Bounds from closed walks for the mass-imbalanced Hubbard model on a chain with four-rings and four sites per cell at n = 1

Spin-½ electrons move on an infinite one-dimensional lattice with sites A, B, C and D in each cell. Each cell's bonds, with the far end's cell offset in brackets, are of three types:
  α: A–B, A–D
  β: B–C, C–D
  γ: A–A(1)
Coordination numbers are 4 for A, and 2 for B, C and D.

  H = Σ_bonds [−t↑ T↑_ij − t↓ T↓_ij] + Σ_sites U d_i,

with T↑_ij = c†_i↑ c_j↑ + h.c., T↓_ij = c†_i↓ c_j↓ + h.c., n_i = n_i↑ + n_i↓ and d_i = n_i↑ n_i↓. Here t↑ = 1, t↓ = 0.8 and U = 5. There is n = 1 electron per site, with any magnetization, and e is the ground-state energy per site. What do closed walks prove about e and ⟨d⟩?

Bounds are rounded outwards (lower ones down, upper ones up). Gaps come from the printed bounds, as does the percentage after “at least”, which is rounded down.

The Langer–Mattis bound. The lattice is bipartite, so averaging over particle–hole conjugation makes every ⟨n_iσ⟩ = ½. Then b_iσ = (2n_i,−σ − 1)c_iσ has {b, b†} = 1 and ⟨{c, b†}⟩ = 0, so c and b obey Pauli's principle as two orbitals would. Since d = (c†b + b†c)/4 + n_σ/2, H is quadratic in them apart from U/4 per site, and a level ε of the spin-up hopping matrix gives the block [[ε, 25/36], [25/36, 0]] for spin up and 0.8 times that for spin down, with U shared in the ratio of the hoppings. Filling the negative levels gives
  e ≥ 1.25 − avg √(0.81ε² + 1.5625),
where avg is the mean over that matrix's spectrum. The Fermi sea of the mean hopping in a staggered magnetic field ±Δ has ⟨d_i⟩ = ¼ − m_i², m_i being its staggered shift of ⟨n_i↑⟩. With |U|m² ≥ 2Δm − Δ²/|U|,
  e ≤ 1.25 + Δ²/5 − avg √(0.81ε² + Δ²).

At wave number k the levels solve ε⁴ + (2 cos k)ε³ − 4ε² − (4 cos k)ε = 0. Let w count the walks of j steps to each site. Then Σw², averaged over the start, is M_2j = avg ε^2j.
  From A, by j:
    1: 1 on A(−1), B, D, A(1). Σw² = 4.
    2: 4 on A; 2 on C; 1 on A(−2), B(−1), D(−1), B(1), D(1), A(2). Σw² = 26.
    3: 7 on A(−1), A(1); 6 on B, D; 2 on C(−1), C(1); 1 on A(−3), B(−2), D(−2), B(2), D(2), A(3). Σw² = 184.
    4: 26 on A; 12 on C; 10 on A(−2), A(2); 9 on B(−1), D(−1), B(1), D(1); 2 on C(−2), C(2); 1 on A(−4), B(−3), D(−3), B(3), D(3), A(4). Σw² = 1358.
    5: 54 on A(−1), A(1); 38 on B, D; 18 on C(−1), C(1); 13 on A(−3), A(3); 12 on B(−2), D(−2), B(2), D(2); 2 on C(−3), C(3); 1 on A(−5), B(−4), D(−4), B(4), D(4), A(5). Σw² = 10296.
  From B (and likewise D), by j:
    1: 1 on A, C. Σw² = 2.
    2: 2 on B, D; 1 on A(−1), A(1). Σw² = 10.
    3: 6 on A; 4 on C; 1 on A(−2), B(−1), D(−1), B(1), D(1), A(2). Σw² = 58.
    4: 10 on B, D; 9 on A(−1), A(1); 2 on C(−1), C(1); 1 on A(−3), B(−2), D(−2), B(2), D(2), A(3). Σw² = 376.
    5: 38 on A; 20 on C; 12 on A(−2), A(2); 11 on B(−1), D(−1), B(1), D(1); 2 on C(−2), C(2); 1 on A(−4), B(−3), D(−3), B(3), D(3), A(4). Σw² = 2630.
    6: 72 on A(−1), A(1); 58 on B, D; 22 on C(−1), C(1); 15 on A(−3), A(3); 14 on B(−2), D(−2), B(2), D(2); 2 on C(−3), C(3); 1 on A(−5), B(−4), D(−4), B(4), D(4), A(5). Σw² = 19312.
  From C, by j:
    1: 1 on B, D. Σw² = 2.
    2: 2 on A, C. Σw² = 8.
    3: 4 on B, D; 2 on A(−1), A(1). Σw² = 40.
    4: 12 on A; 8 on C; 2 on A(−2), B(−1), D(−1), B(1), D(1), A(2). Σw² = 232.
    5: 20 on B, D; 18 on A(−1), A(1); 4 on C(−1), C(1); 2 on A(−3), B(−2), D(−2), B(2), D(2), A(3). Σw² = 1504.
    6: 76 on A; 40 on C; 24 on A(−2), A(2); 22 on B(−1), D(−1), B(1), D(1); 4 on C(−2), C(2); 2 on A(−4), B(−3), D(−3), B(3), D(3), A(4). Σw² = 10520.
Carried on to j = 6, this gives M_2 = (4 + 2 × 2 + 2)/4 = 2.5, M_4 = (26 + 2 × 10 + 8)/4 = 13.5, M_6 = (184 + 2 × 58 + 40)/4 = 85, M_8 = (1358 + 2 × 376 + 232)/4 = 585.5, M_10 = 4265 and M_12 = 32163.

In x = ε², the square root has negative even derivatives and positive odd ones. So Gauss's quadrature overestimates its mean, and Radau's, with an extra node at x = 0, underestimates it.
  One Gauss node, at M_2: e ≥ 1.25 − √(0.81 × 2.5 + 1.5625) ≥ −0.6441.
  One Radau node, at M_4/M_2 = 5.4 with weight M_2²/M_4 = 25/54, and Δ = 2.2: 1.25 + 0.968 − (29/54) × 2.2 − (25/54)√(0.81 × 5.4 + 4.84) gives e ≤ −0.3687.
More nodes are zeros of the orthogonal polynomials P_(j+1) = εP_j − a_j P_(j−1), with a_j = 2.5, 2.9, 242/145, 1080/319, 1015/792, 5057/2520. Each sum is of weight × square root, and its bound is certified from unrounded values.
  Gauss, to M_6: 29x² − 205x + 121 = 0 at 0.65001 and 6.41895; 0.67932 × 1.44534 + 0.32068 × 2.60036 ≈ 1.81573, so e ≥ −0.5658.
  Radau, to M_8, Δ = 2.2: 11x² − 115x + 247 = 0 at 3.02050 and 7.43404; 0.43725 × 2.20000 + 0.38145 × 2.69937 + 0.18130 × 3.29569 ≈ 2.58913, so e ≤ −0.3711.
  Gauss, to M_10: 72x³ − 845x² + 2269x − 385 = 0 at 0.18180, 3.78663 and 7.76768; 0.51297 × 1.30758 + 0.34573 × 2.15167 + 0.14130 × 2.80256 ≈ 1.81065, so e ≥ −0.5607.
  Radau, to M_12, Δ = 2.2: 385x³ − 5291x² + 20210x − 19407 = 0 at 1.45731, 4.36964 and 7.91591; 0.39087 × 2.20000 + 0.20500 × 2.45365 + 0.28138 × 2.89472 + 0.12275 × 3.35438 ≈ 2.58918, so e ≤ −0.3711.
Walks of 16, 24 or 32 steps give −0.5605 ≤ e ≤ −0.3711, in <0.1 s. By Radau's rule the lower formula is at most −0.5604.

Anderson's bound instead spreads one cell of H − μN over equivalent terms of an operator h on the sites A0 A1 B1 C1 D1 A2, numbered from 1, and takes its lowest level over all particle numbers. Sites are named by position, so B1 is site B of cell 1. The best weights, at μ = 2.5, round to
  h = −1.6(T↓_23 + T↓_25)/2 − 1.6(T↓_34 + T↓_45)/2 − 0.8(T↓_12 + T↓_26)/2 − 2(T↑_23 + T↑_25)/2 − 2(T↑_34 + T↑_45)/2 − (T↑_12 + T↑_26)/2 + 5 d_2 + 10(d_3 + d_5)/2 + 5 d_4 − 2.5 n_2 − 5(n_3 + n_5)/2 − 2.5 n_4.
With 0, 1, 2, … electrons the lowest levels are about 0.00, −4.53, −8.04, −9.97, −11.72, −11.873, −11.873, −11.873, −11.72, −9.97, −8.04, −4.53, 0.00. The proved minimum gives e ≥ [−11.8735 + 2.5 × 4]/4 ≥ −0.4684.
Below, U varies, and the best bounds' gap is relative to |upper bound|.
U | Langer–Mattis | cluster | upper bound | gap
1.25 | −0.8990 | −0.9008 | −0.8208 | 9.5%
2.5 | −0.7561 | −0.7093 | −0.6105 | 16%
5 | −0.5605 | −0.4684 | −0.3711 | 26%
10 | −0.3532 | −0.2648 | −0.1978 | 34%
20 | −0.1945 | −0.1371 | −0.1006 | 36%
The cluster is better at U = 2.5, 5, 10 and 20. At large U the two formulas tend to −4.05/|U| and −2.025/|U|.

At U = 5, a matrix-product state of bond dimension 100 improves the upper bound to −0.4432, so at least 38% of the gap between the two 32-step bounds lies on the upper side. Thus −0.4684 ≤ e ≤ −0.4432. The lower bound comes from the cluster, as worked above. Since e is concave in U with slope ⟨d⟩, the chord to U = 10 gives ⟨d⟩ ≥ (−0.2648 + 0.4432)/5 ≥ 0.035, and that to U = 2.5 gives ⟨d⟩ ≤ (−0.4432 + 0.7093)/2.5 ≤ 0.107. Uncertified, the lower formula's slope is 0.061, and the best trial state has 0.062.